Casimir inequalities for a spin-½ Heisenberg strip with three sites, two triangles and five hexagons per cell

Each cell n ∈ ℤ has spins aₙ, bₙ and cₙ of length ½ (ħ = 1), and

H = Σₙ [3 (aₙ·bₙ + aₙ·aₙ₊₁ + bₙ·bₙ₊₁) + 4 (aₙ·bₙ₊₁ + bₙ·cₙ₊₁ + cₙ·aₙ₊₂)].

Bound the ground-state energy per cell, e, in exact rationals by adding angular momenta.

Bounds and percentage ranges are rounded outwards (lower ends down, upper ends up), but a fraction's decimal after ≈ is rounded to the nearest. The gap and percentages come from the printed bounds.

Averaged over n, let x = ⟨aₙ·bₙ⟩, y = ⟨aₙ·aₙ₊₁ + bₙ·bₙ₊₁⟩/2, z = ⟨aₙ·bₙ₊₁⟩ and u = ⟨bₙ·cₙ₊₁ + cₙ·aₙ₊₂⟩/2, so that e = 3x + 6y + 4z + 8u. A block here is two groups of spins, with one coupling inside each and one between them. The pairs in a group of total length A add up to [A(A + 1) − Σs(s + 1)]/2, and groups of lengths A ≥ B have a scalar product in [−B(A + 1), AB]. A block's lowest level, averaged over its images under the lattice's symmetries, is a linear inequality on the means, and a linear program combines these.

Single bonds give x ≥ −3/4, y ≥ −3/4, z ≥ −3/4 and u ≥ −3/4, so e ≥ −9/4 − 9/2 − 3 − 6 = −63/4 = −15.75.

Blocks of three spins:
- (a₁ + b₁ + b₂)² ≥ 3/4 (spin ½ or more) puts its three pairs' sum at or above (3/4 − 3×3/4)/2, so x + y + z ≥ −3/4 (the last optimum had −9/4).
- a₂·(a₁ + a₃) ≥ −½×(1 + 1), so y ≥ −1/2 (was −3/4).
- b₂·(a₁ + c₃) ≥ −½×(1 + 1), so z + u ≥ −1 (was −3/2).
- c₂·(b₁ + a₄) ≥ −½×(1 + 1), so u ≥ −1/2 (was −3/4).
Then e = 3(x + y + z) + 3y + (z + u) + 7u ≥ −9/4 − 3/2 − 1 − 7/2 = −33/4 = −8.25. An optimal point is x = 1/4, y = −1/2, z = −1/2, u = −1/2.

Blocks of four spins:
- b₂·(a₁ + b₁ + c₃) ≥ −½×(3/2 + 1), so y + z + u ≥ −5/4 (was −3/2).
- b₂·(b₁ + b₃ + c₃) ≥ −½×(3/2 + 1), so 2y + u ≥ −5/4 (was −3/2).
Then e = 3(x + y + z) + (y + z + u) + (2y + u) + 6u ≥ −9/4 − 5/4 − 5/4 − 3 = −31/4 = −7.75. An optimal point is x = 0, y = −3/8, z = −3/8, u = −1/2.

Blocks of five spins:
- b₂·(a₁ + b₁ + b₃ + c₃) ≥ −½×(2 + 1), so 2y + z + u ≥ −3/2 (was −13/8).
Then e = 3(x + y + z) + (2y + z + u) + (1/2)(2y + u) + (13/2)u ≥ −9/4 − 3/2 − 5/8 − 13/4 = −61/8 = −7.625. An optimal point is x = −1/8, y = −3/8, z = −1/4, u = −1/2. Such blocks of six gain nothing in x, y, z and u alone.

Bring in the uncoupled p = ⟨bₙ·cₙ₊₂ + cₙ·aₙ₊₃⟩/2 and q = ⟨aₙ·cₙ₊₂ + cₙ·bₙ₊₃⟩/2, which must cancel in the end:
- With a₁ + b₁ + c₃ of length ½ or 3/2, 3 b₂·(a₁ + b₁ + c₃) + a₁·b₁ + a₁·c₃ + b₁·c₃ is at least −9/4 − 3/4 = −3 or −15/4 + 3/4 = −3, so x + 3y + 3z + 3u + p + q ≥ −3.
- With a₁ + b₂ of length 0 or 1, 2 (a₁ + b₂)·(b₁ + a₂ + c₃) + 5 a₁·b₂ is at least 0 − 15/4 = −15/4 or −5 + 5/4 = −15/4, so 4x + 4y + 5z + 2u + 2q ≥ −15/4.
- With a₁ + b₁ of length 0 or 1, −2 c₃·(a₁ + b₁) + a₁·b₁ is at least 0 − 3/4 = −3/4 or −1 + 1/4 = −3/4, so x − 2p − 2q ≥ −3/4.
- (b₁ + b₂ + c₃)² ≥ 3/4 (spin ½ or more) puts its three pairs' sum at or above (3/4 − 3×3/4)/2, so y + u + p ≥ −3/4.
Then e = (2/3)(x + 3y + 3z + 3u + p + q) + (2/5)(4x + 4y + 5z + 2u + 2q) + (11/15)(x − 2p − 2q) + (4/5)(2y + u) + (4/5)(y + u + p) + (18/5)u ≥ −2 − 3/2 − 11/20 − 1 − 3/5 − 9/5 = −149/20 = −7.45. An optimal point is x = −1/5, y = −3/8, z = −3/20, u = −1/2, p = 1/8, q = 3/20.

Bring in the uncoupled r = ⟨bₙ·aₙ₊₁⟩ and t = ⟨aₙ·cₙ₊₁ + cₙ·bₙ₊₂⟩/2, which must cancel in the end:
- With a₁ + b₁ + a₂ + c₃ of length 0, 1 or 2, 4 b₂·(a₁ + b₁ + a₂ + c₃) + a₁·b₁ + a₁·a₂ + a₁·c₃ + b₁·a₂ + b₁·c₃ + a₂·c₃ is at least 0 − 3/2 = −3/2, −4 − 1/2 = −9/2 or −6 + 3/2 = −9/2, so 5x + 5y + 4z + 4u + p + q + r + t ≥ −9/2.
- With a₁ + b₁ + a₂ of length ½ or 3/2, −3 c₃·(a₁ + b₁ + a₂) + a₁·b₁ + a₁·a₂ + b₁·a₂ is at least −3/4 − 3/4 = −3/2 or −9/4 + 3/4 = −3/2, so x + y − 3p − 3q + r − 3t ≥ −3/2.
- With a₁ + a₂ of length 0 or 1, −2 c₃·(a₁ + a₂) + a₁·a₂ is at least 0 − 3/4 = −3/4 or −1 + 1/4 = −3/4, so y − 2q − 2t ≥ −3/4.
- With a₂ + c₃ of length 0 or 1, −2 b₁·(a₂ + c₃) + a₂·c₃ is at least 0 − 3/4 = −3/4 or −1 + 1/4 = −3/4, so −2p − 2r + t ≥ −3/4.
Then e = (13/15)(x + 3y + 3z + 3u + p + q) + (7/20)(5x + 5y + 4z + 4u + p + q + r + t) + (1/20)(x + y − 3p − 3q + r − 3t) + (1/3)(x − 2p − 2q) + (7/10)(2y + u) + (1/5)(y − 2q − 2t) + (33/10)u + (1/5)(−2p − 2r + t) ≥ −13/5 − 63/40 − 3/40 − 1/4 − 7/8 − 3/20 − 33/20 − 3/20 = −293/40 = −7.325. An optimal point is x = −3/40, y = −3/8, z = −17/80, u = −1/2, p = 9/40, q = 9/80, r = 3/16, t = 3/40.

All two-group blocks of up to six among nine consecutive spins (ordered a₁, b₁, c₁, a₂, …), with 16 unknowns, give e ≥ −1429/207 ≈ −6.9034 from 13 inequalities, a separate certificate that is not printed. The uncoupled p, q, r and t were picked with hindsight, by trying subsets of the means in this program's certificate.

From above, take products of blocks in which two groups at full length are coupled to their least total spin. The projection theorem gives the moments, and a bond between blocks has their product. Periods of 1, 2 and 3 cells were searched.
- Single spins, repeated every two cells: point a₁, b₂, c₂ up and b₁, c₁, a₂ down. Then x = −1/4, y = −1/4, z = 1/4 and u = −1/4, so e ≤ −13/4 = −3.25.
- Pairs, repeated every two cells: couple b₁ with c₂ to a singlet, so that ⟨b₁·c₂⟩ = −3/4; likewise c₁ with a₃; likewise a₂ with b₂. Then x = (0 − 3/4)/2 = −3/8, y = 0, z = 0 and u = (−2×3/4 + 2×0)/4 = −3/8, so e ≤ −33/8 = −4.125.
- Up to four spins, repeated every two cells: couple b₁ + a₄ (spin 1) with c₂ to total spin ½, pointing down, so that, for example, ⟨b₁·c₂⟩ = −1/2, ⟨bᶻ₁⟩ = −1/3 and ⟨cᶻ₂⟩ = 1/6; likewise b₂ + a₅ with c₃, pointing up. Then x = −1/9, y = −1/9, z = 1/9 and u = −1/2, so e ≤ −41/9 ≈ −4.5556.

Numerically, locally translation-invariant density matrices on 11 spins certify e ≥ −6.404 (0.8 s for the best cluster tried), and a matrix-product state of bond dimension 32 certifies e ≤ −5.786 (2 s). The gap between the rational bounds −1429/207 (from all two-group blocks) and −41/9 is 2.35, about 41% of |e| ≈ 5.786. By the numerical bounds, the rational lower bound's own error is 21 to 48% of that gap.

The matrix-product state has x = −0.0300, y = −0.2530, z = −0.1506, u = −0.4470, p = 0.1365, q = 0.0669, r = 0.0854 and t = 0.0146 (uncertified). Its excess over −293/40, which includes its own error, is the sum of each inequality's slack times its multiplier:

inequality | slack | multiplier | product
x + 3y + 3z + 3u + p + q ≥ −3 | 0.6216 | 13/15 | 0.5387
5x + 5y + 4z + 4u + p + q + r + t ≥ −9/2 | 0.9980 | 7/20 | 0.3493
x + y − 3p − 3q + r − 3t ≥ −3/2 | 0.6484 | 1/20 | 0.0324
x − 2p − 2q ≥ −3/4 | 0.3132 | 1/3 | 0.1044
2y + u ≥ −5/4 | 0.2970 | 7/10 | 0.2079
y − 2q − 2t ≥ −3/4 | 0.3340 | 1/5 | 0.0668
u ≥ −1/2 | 0.0530 | 33/10 | 0.1749
−2p − 2r + t ≥ −3/4 | 0.3208 | 1/5 | 0.0642

These products, from the rounded means, add up to 1.5386.

With coupling J on the z and u bonds, e = 3x + 6y + Jz + 2Ju. Keep to coupled pairs. Other blocks then matter too:
- a₂·(a₁ + b₂ + a₃) ≥ −½×(3/2 + 1), so x + 2y ≥ −5/4.
- b₂·(b₁ + a₂ + b₃ + c₃) ≥ −½×(2 + 1), so x + 2y + u ≥ −3/2.

J | optimal x, y, z, u | e ≥
0 to 6/5 | −1/4, −1/2, 0, −1/4 | −15/4 − (1/2)J
6/5 to 3 | −1/4, −3/8, −1/8, −1/2 | −3 − (9/8)J
3 to 9/2 | −1/8, −3/8, −1/4, −1/2 | −21/8 − (5/4)J
9/2 to 12 | 0, −1/4, −1/2, −1/2 | −3/2 − (3/2)J